Closed-walk bounds for the Γ-matrix Kitaev model on a four-coordinated tetragonal net, K = (2, 3)

Spins 3/2, each with five anticommuting Hermitian matrices Γ that square to 1, sit on an infinite four-coordinated tetragonal net. Its 3D cell has eight sites (A1 to A8), and A5(0,0,−1) is A5 shifted by (0,0,−1) cells. Each cell's 16 bonds form two symmetry classes:
class 1, K₁ = 2: A1–A2, A1–A5(0,0,−1), A2–A8, A3–A4, A3–A6, A4–A7(0,0,1), A5–A8, A6–A7 (making chains)
class 2, K₂ = 3: A1–A3, A1–A3(0,−1,−1), A2–A6(0,−1,0), A2–A6(1,−1,−1), A4–A5, A4–A5(−1,0,0), A7–A8(−1,0,0), A7–A8(−1,1,0) (making chains)
A site uses a different Γ for each of its bonds in H = Σ K ΓᵢΓⱼ. Bound the ground-state energy per site, e, without assuming a flux sector.

Bounds are rounded outwards (lower ones down, upper ones up). Gaps come from the printed bounds.

Kitaev's mapping turns H into free Majorana fermions with conserved bond signs uᵢⱼ = −uⱼᵢ = ±1. For the best signs, e = −⟨|ε|⟩/2, averaged over the eigenvalues ε of Mᵢⱼ = iKuᵢⱼ. Row sums show |ε| ≤ 10. The moments μₙ = ⟨εⁿ⟩ count closed walks, and odd loops cancel against their reverses. Let w₁, w₂, w₃, w₄, w₅, w₆ be the mean product of iu around these loops, from −1 (π flux) to 1:
w₁: A1–A2–A8–A5–A4–A3, eight hexagons a cell
w₂: A1–A2–A8–A7(1,0,0)–A8(0,1,0)–A2(0,1,0)–A6–A3, 16 octagons a cell
w₃: A1–A2–A6(0,−1,0)–A7(0,−1,0)–A8(−1,0,0)–A7–A4(0,0,−1)–A5(0,0,−1), eight octagons a cell
w₄: A1–A2–A6(0,−1,0)–A3(0,−1,0)–A1(0,0,1)–A5–A4–A3, eight octagons a cell
w₅: A1–A2–A8–A7(1,0,0)–A8(0,1,0)–A5(0,1,0)–A1(0,1,1)–A3, four octagons a cell
w₆: A1–A2–A6(0,−1,0)–A7(0,−1,0)–A8(−1,0,0)–A5(−1,0,0)–A4–A3, four octagons a cell
With ΣK² = 26 at A1,
  μ₂ = 26
  μ₄ = 1158
  μ₆ = 60788 + 1728w₁
  μ₈ = 3467782 + 281088w₁ + 41472w₂ + 20736w₃ + 20736w₄ + 10368w₅ + 10368w₆
  μ₁₀ = 208179036 + 31487040w₁ + 8087040w₂ + 4043520w₃ + 4043520w₄ + 2021760w₅ + 2021760w₆ + 2016000v
where −1 ≤ v ≤ 1 averages the 120 further loops a cell that 10 steps can trace.

Cauchy–Schwarz gives e ≥ −√μ₂/2 ≥ −2.5496. An even polynomial that touches t = |ε| from above at 3 and 8 uses more:
  83520 + 13465t² − 170t⁴ + t⁶ − 63888t = (t − 3)²(t − 8)²(145 + 22t + t²) ≥ 0.
Averaging gives 63888⟨|ε|⟩ ≤ 297538 + 1728w₁, which is at most 299266, at w₁ = 1. So e ≥ −13603/5808 > −2.3422.

For a trial sector, take u = 1 along each bond as listed, but −1 on A2–A8, A6–A7, A2–A6(0,−1,0) and A4–A5(−1,0,0), repeated in every cell. Then w₁ = 1, w₂ = −1, w₃ = −1, w₄ = 1, w₅ = −1 and w₆ = −1, and this sector has μ₄ = 1158 and μ₆ = 62516. Hölder's inequality gives e ≤ −√(μ₂³/μ₄)/2 ≤ −1.9479, and polynomials under |ε| of degree 8, 12 and 32 give −2.1652, −2.2171 and −2.2594. An uncertified band sum is −2.2675.

Any even polynomial above |ε| on [0, 10] bounds e from below once every loop is given its worst flux. A linear program picks one of each degree, and Sturm's theorem checks it. The last two columns describe the uncertified optimum, and like the gap they use the loop relations.
degree | loop types | e ≥ | with loop relations | relative gap to −2.2594 | touches at t | w₁, w₂, w₃, w₄
2 | 0 | −2.5496 | −2.5496 | 13% | 5.1 | –
4 | 0 | −2.4332 | −2.4332 | 7.7% | 4.4, 10.0 | –
6 | 1 | −2.3366 | −2.3366 | 3.4% | 3.2, 7.5 | 1
8 | 6 | −2.3268 | −2.3231 | 2.8% | 3.0, 7.2, 10.0 | 1, −1, −1, 1
10 | 16 | −2.3140 | −2.2991 | 1.8% | 2.3, 5.5, 8.0 | 1, −1, −1, 1
12 | 73 | −2.3140 | −2.2945 | 1.6% | 2.2, 5.2, 7.9, 10.0 | 1, −1, −1, 1
14 | 384 | −2.3140 | −2.2866 | 1.2% | 2.0, 4.9, 7.0, 8.2 | 0.65, −0.65, −0.65, 0.30
Two loops of type 1 merge into one of type 4, whose sign is their product. That relation requires 2w₁ − w₄ ≤ 1. Without the relations, the optimum at degree 8 has w₁ = 1 and w₄ = −1, which makes the left side 3.

The best lower bound is the table's entry for degree 14 with loop relations, from a separate polynomial that isn't printed. So −2.2866 ≤ e ≤ −2.2594. The 0.0272 between the bounds is too wide for this energy argument to fix the sign of w₁, w₂ or w₃. Only w₁, w₂ and w₃ were tested in this way.